A ground-state mean from energy bounds: a Kitaev–Γ model on a star with three arms

Each site has a spin ½ with Pauli matrices X, Y, Z, and a string is a product of these. Enclose ⟨O⟩ in any ground state, for
  (a) H = −2X₁X₂ − 2Y₁Y₃ − 2Z₁Z₄ − Y₁Z₂ − Z₁Y₂ − X₁Z₃ − Z₁X₃ − X₁Y₄ − Y₁X₄
    O = Z₁Z₄
  (b) H = −2Z₁Z₂ − 2X₁X₃ − 2Y₁Y₄ + X₁Y₂ + Y₁X₂ + Y₁Z₃ + Z₁Y₃ + X₁Z₄ + Z₁X₄
    O = X₁X₃

Bounds are rounded outwards (lower ones down, upper ones up). Percentages come from the rounded numbers as printed.

(a) For an upper bound, start from the uniform mixture with Z₁Y₂ = Z₁X₃ = Z₁Z₄ = 1. With c = cos θ and s = sin θ, U = exp(iθG/2) has U†PU = cP + i·sPG if P anticommutes with G. Apply U in turn for
  G = Y₁X₂Z₄, c₁ = 21/29, s₁ = −20/29
  G = Y₁Z₃Z₄, c₂ = 4/5, s₂ = −3/5
  G = X₁X₃X₄, c₃ = 15/17, s₃ = 8/17
Only products of the fixed strings have nonzero means in the starting state, so ⟨X₁X₂⟩ = −s₁c₂ = 16/29, ⟨Y₁Y₃⟩ = −s₂ = 3/5, ⟨Z₁Z₄⟩ = c₁c₂ = 84/145, ⟨Y₁Z₂⟩ = −s₁c₃ = 300/493, ⟨Z₁Y₂⟩ = c₂c₃ = 12/17, ⟨X₁Z₃⟩ = −c₁s₂c₃ = 189/493, ⟨Z₁X₃⟩ = c₁c₃ = 315/493, ⟨X₁Y₄⟩ = c₂s₃ = 32/85, ⟨Y₁X₄⟩ = c₁s₃ = 168/493. This gives ⟨H⟩ = −2·(16/29) − 2·(3/5) − 2·(84/145) − 300/493 − 12/17 − 189/493 − 315/493 − 32/85 − 168/493 ≤ −6.5160.

If K = H + λO has ⟨K⟩ ≥ L in every state, then in a ground state λ⟨O⟩ is at least L minus the trial energy.

For λ = 3/2, K = −2X₁X₂ − 2Y₁Y₃ − (1/2)Z₁Z₄ − Y₁Z₂ − Z₁Y₂ − X₁Z₃ − Z₁X₃ − X₁Y₄ − Y₁X₄. On any set of mutually anticommuting strings P, Σ⟨P⟩² ≤ 1, because the operator Σ⟨P⟩P has the mean Σ⟨P⟩² and squares to that same number. These inequalities can be added with weights. The weighted sets
  1 × {X₁X₂, Z₁X₃, Y₁X₄}
  3 × {Z₁Y₂, X₁Z₃, Y₁X₄}
  5 × {X₁X₂, Y₁Y₃, Z₁Z₄}
  3 × {Y₁Z₂, Z₁X₃, X₁Y₄}
  1 × {Y₁Y₃, Z₁Y₂, X₁Y₄}
add up to 6⟨X₁X₂⟩² + 6⟨Y₁Y₃⟩² + 5⟨Z₁Z₄⟩² + 3⟨Y₁Z₂⟩² + 4⟨Z₁Y₂⟩² + 3⟨X₁Z₃⟩² + 4⟨Z₁X₃⟩² + 4⟨X₁Y₄⟩² + 4⟨Y₁X₄⟩² ≤ 13. By Cauchy–Schwarz, with each squared coupling divided by its coefficient in that sum,
  ⟨K⟩² ≤ 13·(4/6 + 4/6 + (1/4)/5 + 1/3 + 1/4 + 1/3 + 1/4 + 1/4 + 1/4) = 793/20,
so ⟨O⟩ ≥ (−√(793/20) + 6.516)/(3/2) ≥ 0.146.

For λ = −4, K = −2X₁X₂ − 2Y₁Y₃ − 6Z₁Z₄ − Y₁Z₂ − Z₁Y₂ − X₁Z₃ − Z₁X₃ − X₁Y₄ − Y₁X₄. The weighted sets
  1 × {Z₁Y₂, X₁Z₃, Y₁X₄}
  4 × {X₁X₂, Y₁Y₃, Z₁Z₄}
  1 × {Z₁Z₄, Y₁Z₂, X₁Z₃}
  1 × {Y₁Z₂, Z₁X₃, X₁Y₄}
add up to 4⟨X₁X₂⟩² + 4⟨Y₁Y₃⟩² + 5⟨Z₁Z₄⟩² + 2⟨Y₁Z₂⟩² + ⟨Z₁Y₂⟩² + 2⟨X₁Z₃⟩² + ⟨Z₁X₃⟩² + ⟨X₁Y₄⟩² + ⟨Y₁X₄⟩² ≤ 7. By Cauchy–Schwarz,
  ⟨K⟩² ≤ 7·(4/4 + 4/4 + 36/5 + 1/2 + 1 + 1/2 + 1 + 1 + 1) = 497/5,
so ⟨O⟩ ≤ (√(497/5) − 6.516)/4 ≤ 0.864.

Hence 0.146 ≤ ⟨O⟩ ≤ 0.864, which is 36% of [−1, 1]. Numerically (uncertified) ⟨O⟩ ≈ 0.569, on average over the degenerate ground states.

(b) For an upper bound, start from the uniform mixture with Y₁X₂ = Y₁Z₃ = −1, Y₁Y₄ = 1. Apply U in turn for
  G = Z₁Y₂Y₄, c₁ = 21/29, s₁ = −20/29
  G = X₁Y₃Y₄, c₂ = 4/5, s₂ = 3/5
  G = Z₁Z₃Z₄, c₃ = 15/17, s₃ = 8/17
Then ⟨Z₁Z₂⟩ = −s₁c₂ = 16/29, ⟨X₁X₃⟩ = s₂ = 3/5, ⟨Y₁Y₄⟩ = c₁c₂ = 84/145, ⟨X₁Y₂⟩ = s₁c₃ = −300/493, ⟨Y₁X₂⟩ = −c₂c₃ = −12/17, ⟨Y₁Z₃⟩ = −c₁c₃ = −315/493, ⟨Z₁Y₃⟩ = −c₁s₂c₃ = −189/493, ⟨X₁Z₄⟩ = −c₁s₃ = −168/493, ⟨Z₁X₄⟩ = −c₂s₃ = −32/85. This gives ⟨H⟩ = −2·(16/29) − 2·(3/5) − 2·(84/145) − 300/493 − 12/17 − 315/493 − 189/493 − 168/493 − 32/85 ≤ −6.5160.

For λ = 3/2, K = −2Z₁Z₂ − (1/2)X₁X₃ − 2Y₁Y₄ + X₁Y₂ + Y₁X₂ + Y₁Z₃ + Z₁Y₃ + X₁Z₄ + Z₁X₄. The weighted sets
  3 × {X₁Y₂, Y₁Z₃, Z₁X₄}
  3 × {Y₁X₂, Z₁Y₃, X₁Z₄}
  1 × {Z₁Z₂, Y₁Z₃, X₁Z₄}
  5 × {Z₁Z₂, X₁X₃, Y₁Y₄}
  1 × {Y₁Y₄, X₁Y₂, Z₁Y₃}
add up to 6⟨Z₁Z₂⟩² + 5⟨X₁X₃⟩² + 6⟨Y₁Y₄⟩² + 4⟨X₁Y₂⟩² + 3⟨Y₁X₂⟩² + 4⟨Y₁Z₃⟩² + 4⟨Z₁Y₃⟩² + 4⟨X₁Z₄⟩² + 3⟨Z₁X₄⟩² ≤ 13. By Cauchy–Schwarz,
  ⟨K⟩² ≤ 13·(4/6 + (1/4)/5 + 4/6 + 1/4 + 1/3 + 1/4 + 1/4 + 1/4 + 1/3) = 793/20,
so ⟨O⟩ ≥ (−√(793/20) + 6.516)/(3/2) ≥ 0.146.

For λ = −4, K = −2Z₁Z₂ − 6X₁X₃ − 2Y₁Y₄ + X₁Y₂ + Y₁X₂ + Y₁Z₃ + Z₁Y₃ + X₁Z₄ + Z₁X₄. The weighted sets
  1 × {X₁Y₂, Y₁Z₃, Z₁X₄}
  1 × {X₁X₃, Y₁X₂, Z₁X₄}
  1 × {Y₁X₂, Z₁Y₃, X₁Z₄}
  4 × {Z₁Z₂, X₁X₃, Y₁Y₄}
add up to 4⟨Z₁Z₂⟩² + 5⟨X₁X₃⟩² + 4⟨Y₁Y₄⟩² + ⟨X₁Y₂⟩² + 2⟨Y₁X₂⟩² + ⟨Y₁Z₃⟩² + ⟨Z₁Y₃⟩² + ⟨X₁Z₄⟩² + 2⟨Z₁X₄⟩² ≤ 7. By Cauchy–Schwarz,
  ⟨K⟩² ≤ 7·(4/4 + 36/5 + 4/4 + 1 + 1/2 + 1 + 1 + 1 + 1/2) = 497/5,
so ⟨O⟩ ≤ (√(497/5) − 6.516)/4 ≤ 0.864.

Hence 0.146 ≤ ⟨O⟩ ≤ 0.864, which is 36% of [−1, 1]. Numerically ⟨O⟩ ≈ 0.569, on average over the degenerate ground states.